Contact forces on a line: energy bounds for AAABC with masses 1 : 6 : 1

Particles on a continuous line, at zero total momentum, have H = Σpᵢ²/2mᵢ − Σgᵢⱼ δ(xᵢ − xⱼ), with ħ = 1, masses m_A = 1, m_B = 6 and m_C = 1, and couplings g_AA = 2, g_AB = 2, g_AC = 3 and g_BC = 3. Like particles are bosons. Bound the bottom E of the spectrum of AAABC, and test its stability.

Bounds given as decimals are rounded outwards (lower ones down, upper ones up), and decimal values of ε down. Percentages come from the printed numbers.

Pairs. If the kinetic energy is shared out as Σaᵢⱼpᵢⱼ², with pᵢⱼ conjugate to xᵢ − xⱼ, each attractive pair contributes at least −g²/4a. With μ the reduced mass, the naive a = 1/(8μ) drops the pairs' overall motion, and Hall and Post's a = (mᵢ + mⱼ)/(2μΣm) does not. Their optimized version also mixes spectators' momenta into each pᵢⱼ (particles are numbered alphabetically). Percentages are gaps to the best upper bound, relative to its size.
The attractive pairs AA, AB, AC and BC get a = (1/4, 7/48, 1/4, 7/48) and E ≥ 3 × (−4) + 3 × (−48/7) + 3 × (−9) − 108/7 = −75 (103%), or a = (1/5, 49/120, 1/5, 49/120) and E ≥ 3 × (−5) + 3 × (−120/49) + 3 × (−45/4) − 270/49 = −1725/28 (66%). With p₁₂ = (p₁ − p₂)/2, p₁₄ = (p₁ − p₄)/2 − (5/19)(p₂ + p₃ + p₅), p₁₅ = (p₁ − p₅)/2 − (2/25)(p₂ + p₃ + p₄) and p₄₅ = (p₄ − p₅)/2 + (1/5)(p₁ + p₂ + p₃), the shares can be a = (0.2964, 0.2416, 0.4070, 0.3272), rounded down, and E ≥ −46.00 (24%).

Orderings. Cut space into the orderings of the particles, and split each contact's g into shares y and y′ for the two orderings that meet there. In one ordering, give the particles numbers u that step up by y from left to right. Completing the squares |∂ᵢΨ + 2mᵢuᵢΨ|², with Σmu shifted to 0, absorbs those shares and leaves the energy ε = −2[Σmu² − (Σmu)²/Σm], so E ≥ min ε. One choice is y = g/2. Another is Barta's, 2mᵢuᵢ = −∂ᵢ ln ψ for ψ = exp(−Σκᵢⱼ|xᵢ − xⱼ|) with κ = μg, and then ε is ψ's local energy. Mirror images are counted together.
Here κ = 1 (AA), 12/7 (AB), 3/2 (AC) and 18/7 (BC).
ordering | ε for y = g/2 | 2mu from ψ | its ε
AAABC | −569/20 | −73/14, −45/14, −17/14, 18/7, 99/14 | −4415/98
AAACB | −1361/20 | −73/14, −45/14, −17/14, 27/14, 54/7 | −2579/98
AABAC | −489/20 | −73/14, −45/14, −6/7, 31/14, 99/14 | −4535/98
AABCA | −641/20 | −73/14, −45/14, −6/7, 57/14, 73/14 | −3989/98
AACAB | −261/4 | −73/14, −45/14, −15/14, 25/14, 54/7 | −2537/98
AACBA | −181/4 | −73/14, −45/14, −15/14, 30/7, 73/14 | −3377/98
ABAAC | −609/20 | −73/14, −30/7, 3/14, 31/14, 99/14 | −4175/98
ABACA | −801/20 | −73/14, −30/7, 3/14, 57/14, 73/14 | −3629/98
ACAAB | −1161/20 | −73/14, −57/14, −3/14, 25/14, 54/7 | −2789/98
BAAAC | −929/20 | −54/7, −25/14, 3/14, 31/14, 99/14 | −3335/98
Halving is limited by AAACB, where u = (0, 1, 2, 7/2, 5) and E ≥ −2[669/4 − (73/2)²/10] = −1361/20 (84%). Barta's choice is limited by AABAC, and gives E ≥ −4535/98 (25%).

Best shares. Maximizing min ε, with y + y′ ≥ g at each contact, is a convex problem, whose solution is rounded here. The last column compares its multipliers with the orderings' probabilities in the best one-term trial state, each rounded so that they add up to 1.
ordering | y | ε | probability
AAABC | 1, 1, 0.934, 2.55 | −37.34 | 0.115 / 0.106
AAACB | 1, 1, 1.417, 0.45 | −37.34 | 0.061 / 0.076
AABAC | 1, 1.366, 1.066, 2.112 | −37.35 | 0.133 / 0.115
AABCA | 1, 1.415, 1.847, 0.888 | −37.34 | 0.157 / 0.144
AACAB | 1, 1.16, 1.583, 0.114 | −37.33 | 0.061 / 0.076
AACBA | 1, 1.144, 1.153, 1.886 | −37.34 | 0.131 / 0.132
ABAAC | 1.806, 0.634, 1, 2.123 | −37.34 | 0.108 / 0.099
ABACA | 1.841, 0.585, 1.856, 0.877 | −37.35 | 0.125 / 0.124
ACAAB | 0.878, 1.84, 1, 0.159 | −37.36 | 0.058 / 0.071
BAAAC | 0.194, 1, 1, 2.122 | −37.34 | 0.051 / 0.057
So E ≥ −37.36, and with six decimals in y, E ≥ −37.35 (0.92%, 0.1 s).

Upper bounds. The state exp(−Σ c × gap between neighbours) is continuous if each rate c depends only on the two groups that the gap separates, and an ordering then has weight Π1/c, as does its mirror image.
Barta's ψ has c = 73/14 (A|AABC), 54/7 (B|AAAC), 99/14 (C|AAAB), 59/7 (AA|ABC), 19/2 (AB|AAC), 65/7 (AC|AAB) and 135/14 (BC|AAA), and the weighted mean of its ε gives E ≤ −36.55. Rates (5.2, 9, 6.5, 8.6, 10, 9.2, 10) give −36.89, and a sum of six such terms gives −37.01 (5.8 s).

Result. The same method bounds the fragments, whose energies are the break-up thresholds. For the whole cluster, −37.35 ≤ E ≤ −37.01. The thresholds obey E(AABC) ≥ −21.32, E(AAAC) ≥ −15.87, E(AAAB) ≥ −13.66 and E(ABC) + E(AA) ≥ −11.50, and the rest are no lower than the last, so AAABC is stable by at least 15.